A sum of squares for a compass model in a field on an infinite chain with third-neighbour bonds

Each site has a spin ½ with Pauli matrices X, Y, Z, and a string is a product of these. H is the sum of h over all shifts of the site numbers. Enclose the ground-state energy per site, e₀, for
  (a) h = −2X₁X₂ − 4Z₁Z₄ − Z₁
  (b) h = −2Z₁Z₂ − 3X₁X₄ − Z₁
  (c) h = Z₁Z₂ + X₁X₄ − 2X₁

Bounds are rounded outwards (lower ones down, upper ones up). Unless stated otherwise, percentages come from the rounded numbers as printed.

(a) Giving each term its own lowest eigenvalue, e₀ ≥ −7. The aim is to write the energy as a constant plus squares A†A, whose means cannot be negative. H is unchanged by shifts. Average the ground state over them, and write ≃ between operators that then have equal means. In A†A, two strings with real coefficients leave a cross term only if they commute, and a relative factor i reverses that. Take
  A₁ = 3 − 2Z₁Z₄ − X₄X₅ − Z₄
    A₁² = 15 − 12Z₁Z₄ − 6X₄X₅ − 6Z₄ + 4Z₁ ≃ 15 − 12Z₁Z₄ − 6X₁X₂ − 2Z₁
Let W = A₁², and compare it with the energy term by term:
operator | coefficient in W | in 3h
X₁X₂ | −6 | −6
Z₁Z₄ | −12 | −12
Z₁ | −2 | −3
1 | 15 | 0
So 3h ≃ W − 15 − Z₁. As ⟨W⟩ ≥ 0 and no string's mean exceeds 1 in size, e₀ ≥ (−15 − 1)/3 = −16/3 ≥ −5.3334.

For an upper bound, take the uniform mixture with Z₁ = Z₁Z₄ = 1, repeated every two sites. Only products of the fixed strings have nonzero means, so ⟨X₁X₂⟩ = ⟨X₂X₃⟩ = 0, ⟨Z₂Z₅⟩ = ⟨Z₂⟩ = 1. The terms of h and of its shift by 1 give e₀ ≤ [−4 − 1 − 4 − 1]/2 = −5.

Hence −5.3334 ≤ e₀ ≤ −5, a gap of 6.7% of the trial energy's depth below the spectrum's mean (at 0). A ring of 12 sites gives −5.112 (uncertified).

(b) Term by term, e₀ ≥ −6. Average as before. Take
  A₁ = 9 − 4Z₁Z₂ − 6X₂X₅ − 3Z₂
    A₁² = 142 − 72Z₁Z₂ − 108X₂X₅ − 54Z₂ + 24Z₁ ≃ 142 − 72Z₁Z₂ − 108X₁X₄ − 30Z₁
Let W = A₁²:
operator | in W | in 36h
Z₁Z₂ | −72 | −72
X₁X₄ | −108 | −108
Z₁ | −30 | −36
1 | 142 | 0
So 36h ≃ W − 142 − 6Z₁. Thus e₀ ≥ (−142 − 6)/36 = −37/9 ≥ −4.1112.

For an upper bound, start from the state with Z₁ = Z₂ = 1, repeated every two sites. With c = cos θ and s = sin θ, U = exp(iθG/2) has U†PU = cP + i·sPG if P anticommutes with G. Apply U, with all its repeats, in turn for
  G = X₁Y₄, c₁ = 24/25, s₁ = −7/25
  G = Y₂X₅, c₂ = 24/25, s₂ = −7/25
Only products of the fixed strings have nonzero means in the starting state, so ⟨Z₁Z₂⟩ = ⟨Z₂Z₃⟩ = c₁²c₂² = 331776/390625, ⟨X₁X₄⟩ = −s₁c₂ = 168/625, ⟨Z₁⟩ = ⟨Z₂⟩ = c₁c₂ = 576/625, ⟨X₂X₅⟩ = −c₁s₂ = 168/625. The terms of h and of its shift by 1 give e₀ ≤ [−2·(331776/390625) − 3·(168/625) − 576/625 − 2·(331776/390625) − 3·(168/625) − 576/625]/2 ≤ −3.4266.

Hence −4.1112 ≤ e₀ ≤ −3.4266, a gap of 20% of the trial energy's depth below the spectrum's mean (at 0). A ring of 12 sites gives −3.575.

(c) Term by term, e₀ ≥ −4. Average as before. Take
  A₁ = 3Z₁Z₂ − 2iY₁Z₂ + 2Z₂Z₄
    A₁†A₁ = 17 − 12X₁ + 12Z₁Z₄
  A₂ = 8 + 3Z₁Z₂ + 4Z₂Z₃ + 4X₂X₅ − 5X₂ − 2iZ₄Y₅ − Z₂Z₄
    A₂†A₂ = 135 + 48Z₁Z₂ + 64Z₂Z₃ + 64X₂X₅ − 80X₂ − 16Z₂Z₄ + 24Z₁Z₃ − 6Z₁Z₄ − 8Z₃Z₄ − 40X₅ + 16X₂Z₄Z₅ ≃ 135 + 104Z₁Z₂ + 64X₁X₄ − 120X₁ + 8Z₁Z₃ − 6Z₁Z₄ + 16X₁Z₃Z₄
  A₃ = 4 + 4X₁X₄ − 3X₁ − 4X₄ + iZ₃Y₄ − iX₁Z₃Y₄
    A₃†A₃ = 59 + 56X₁X₄ − 58X₁ − 56X₄ − 16X₁Z₃Z₄ + 16Z₃Z₄ ≃ 59 + 56X₁X₄ − 114X₁ − 16X₁Z₃Z₄ + 16Z₁Z₂
Let W = A₁†A₁ + 2A₂†A₂ + 2A₃†A₃:
operator | in W | in 240h
Z₁Z₂ | 2·104 + 2·16 = 240 | 240
X₁X₄ | 2·64 + 2·56 = 240 | 240
X₁ | −12 + 2·(−120) + 2·(−114) = −480 | −480
Z₁Z₄ | 12 + 2·(−6) = 0 | 0
Z₁Z₃ | 2·8 = 16 | 0
X₁Z₃Z₄ | 2·16 + 2·(−16) = 0 | 0
1 | 17 + 2·135 + 2·59 = 405 | 0
So 240h ≃ W − 405 − 16Z₁Z₃. Thus e₀ ≥ (−405 − 16)/240 = −421/240 ≥ −1.7542.

For an upper bound, take the state (unnormalized, with Z = 1 on ↑), repeated every two sites:
  2|↑↑⟩ + 7|↓↑⟩ + 2|↓↓⟩ on sites 2 and 5, with ⟨X₂⟩ = ⟨X₅⟩ = 28/57, ⟨Z₂⟩ = −49/57, ⟨Z₅⟩ = 49/57, ⟨X₂X₅⟩ = 8/57
A term's mean is the product of its parts' means in the blocks. The terms of h and of its shift by 1 give e₀ ≤ [(49/57)·(−49/57) + (28/57)·(28/57) − 2·(28/57) + (−49/57)·(49/57) + 8/57 − 2·(28/57)]/2 = −4973/3249 ≤ −1.5306.

Hence −1.7542 ≤ e₀ ≤ −1.5306, a gap of 15% of the trial energy's depth below the spectrum's mean (at 0). A ring of 12 sites gives −1.584. Of the unrounded lower bound's slack in that ring, in shares rounded to add up, the squares in turn hold 8%, 54%, 25%, and the leftover terms 13%.